W⁵⁺ with a weaker or stronger exclusion principle

The tungsten ion W⁵⁺ has 69 electrons and a fixed nucleus, with H = Σᵢ(−½∇ᵢ² − 74/rᵢ) + W (continuum, nonrelativistic, atomic units), where W sums 1/rᵢⱼ over 2346 pairs. Suppose that the electrons were fermions with g spin states: g = 2 is the real case, and g = 69 has the same lowest energy as bosons. Bound the lowest energy E(g) for g = 1, 2, 3, 4, 8 and 69.

Bounds on energies and on their ratios are rounded outwards (lower ones down, upper ones up). Gaps and percentages come from the printed numbers.

Without W, shell n holds gn² particles at −2738/n²:

g | shell populations | Σ 1/(2n²) | E(g) ≥
1 | 1, 4, 9, 16, 25, 14 | 97/36 | −14755
2 | 2, 8, 18, 32, 9 | 209/50 | −22890
3 | 3, 12, 27, 27 | 171/32 | −29263
4 | 4, 16, 36, 13 | 205/32 | −35081
8 | 8, 32, 29 | 173/18 | −52631
69 | 69 | 69/2 | −188922

Smearing the 69 electrons to Gaussians of width s lowers their repulsion, and their difference from a screening charge (charges q shaped like exp(−r²/a²)) has a positive Coulomb energy. Dropping that square gives Onsager's inequality W ≥ Σᵢu(rᵢ) − D, with u(r) = maxₛ[Σq erf(r/√(a² + s²))/r − 1/(√(2π)s)] and D = ΣΣqq′/√(π(a² + a′²)). That leaves independent electrons, whose lowest levels we add up. This holds for every g, with g(2l + 1) places in each level of −½∇² − 74/r + u.

For g = 1, (q, a) = (3.5, 0.044), (13.4, 0.16), (27.2, 0.47), (24.2, 1.2) gives D ≤ 3714.48 and, per electron, the lower bounds 1s −2499.96, 2s −480.89, 2p³ −473.33, 3s −142.60, 3p³ −138.15, 3d⁵ −129.42, 4s −46.39, 4p³ −43.93, 4d⁵ −39.12, 4f⁷ −32.17, 5s −14.71, 5p³ −13.45, 5d⁵ −11.02, 5f⁷ −7.61, 6s −4.74, 6p³ −4.20, 5g⁹ −3.49, 6d⁵ −3.21, 7s −2.03, 6f⁴ −2.00, so E(1) ≥ −6442.22 − 3714.48 ≥ −10157. Hartree–Fock for 1s 2s 2p³ 3s 3p³ 3d⁵ 4s 4p³ 4d⁵ 4f⁷ 5s 5p³ 5d⁵ 5f⁷ 5g⁹ 6s 6p³ 6d⁵ 6f⁴ 7s gives E(1) ≤ −10019.

For g = 2, (q, a) = (3.9, 0.029), (15.2, 0.11), (29.8, 0.34), (19.7, 0.81) gives D ≤ 5957.27 (the unrounded sum of self-energies near 209, 838, 1042, 191 and cross terms near 588, 384, 107, 1430, 413, 754) and, per electron, the lower bounds 1s² −2368.03, 2s² −394.95, 2p⁶ −380.09, 3s² −93.25, 3p⁶ −86.05, 3d¹⁰ −72.29, 4s² −21.30, 4p⁶ −18.22, 4d¹⁰ −12.52, 5s² −5.22, 4f¹⁴ −4.96, 5p⁶ −4.25, 5d −2.71, so E(2) ≥ −9617.41 − 5957.27 ≥ −15575. Hartree–Fock for [Xe] 4f¹⁴ 5d gives E(2) ≤ −15282.

For g = 3, (q, a) = (2.5, 0.018), (9.2, 0.058), (26.1, 0.17), (30.7, 0.55) gives D ≤ 7673.63 and, per electron, the lower bounds 1s³ −2267.27, 2s³ −338.30, 2p⁹ −317.46, 3s³ −67.68, 3p⁹ −58.96, 3d¹⁵ −42.57, 4s³ −13.15, 4p⁹ −10.22, 4d¹⁵ −5.33, so E(3) ≥ −12257.46 − 7673.63 ≥ −19932. Hartree–Fock for 1s³ 2s³ 2p⁹ 3s³ 3p⁹ 3d¹⁵ 4s³ 4p⁹ 4d¹⁵ gives E(3) ≤ −19507.

For g = 4, (q, a) = (3.2, 0.017), (12.9, 0.06), (34.5, 0.2), (18, 0.59) gives D ≤ 9389.36 and, per electron, the lower bounds 1s⁴ −2182.35, 2s⁴ −293.14, 2p¹² −267.53, 3s⁴ −47.42, 3p¹² −38.06, 3d²⁰ −20.99, 4s⁴ −8.59, 4p⁹ −6.25, so E(4) ≥ −14269.13 − 9389.36 ≥ −23659. Hartree–Fock for 1s⁴ 2s⁴ 2p¹² 3s⁴ 3p¹² 3d²⁰ 4s⁴ 4p⁹ gives E(4) ≤ −23107.

For g = 8, (q, a) = (4.2, 0.013), (5.6, 0.032), (27.3, 0.08), (31.4, 0.31) gives D ≤ 14422.05 and, per electron, the lower bounds 1s⁸ −1925.19, 2s⁸ −190.91, 2p²⁴ −151.55, 3s⁸ −22.30, 3p²¹ −13.56, so E(8) ≥ −21029.16 − 14422.05 ≥ −35452. Hartree–Fock for 1s⁸ 2s⁸ 2p²⁴ 3s⁸ 3p²¹ gives E(8) ≤ −34484.

For g = 69, (q, a) = (3.3, 0.0069), (20.2, 0.015), (32.6, 0.028), (12.9, 0.055) gives D ≤ 73701.85 (the unrounded sum of self-energies near 630, 10852, 15142, 1207 and cross terms near 4556, 4209, 867, 23393, 5158, 7689) and, per electron, the lower bounds 1s⁶⁹ −432.35, so E(69) ≥ −29832.15 − 73701.85 ≥ −103534. Hartree–Fock for 1s⁶⁹ gives E(69) ≤ −98391. By hand, 69 copies of exp(−ζr) with ζ = 74 − 5 × 68/16 = 52.75 give −69ζ²/2 ≤ −95998.

Each gap, split by evaluating the steps in the determinant, against its exchange and self-interaction energy X (uncertified):

g | gap | gap/upper bound's size | smearing loss | dropped square | the rest | X | gap/X
1 | 138 | 1.4% | 50 | 85 | 3 | 239 | 0.58
2 | 293 | 1.9% | 126 | 164 | 3 | 302 | 0.97
3 | 425 | 2.2% | 188 | 233 | 4 | 345 | 1.2
4 | 552 | 2.4% | 245 | 302 | 5 | 383 | 1.4
8 | 968 | 2.8% | 420 | 540 | 8 | 481 | 2.0
69 | 5143 | 5.2% | 1966 | 3134 | 43 | 1060 | 4.9

Thomas–Fermi theory would make E proportional to g^(2/3), which ratios of the bounds can test.

g | (g/2)^(2/3) | E(g)/E(2), certified | that scaling is
1 | 0.630 | 0.643 to 0.665 | too small
3 | 1.310 | 1.252 to 1.305 | too large
4 | 1.587 | 1.483 to 1.549 | too large
8 | 2.520 | 2.214 to 2.320 | too large
69 | 10.598 | 6.317 to 6.775 | too large

So the exclusion principle costs W⁵⁺ between 82816 and 88252 hartree.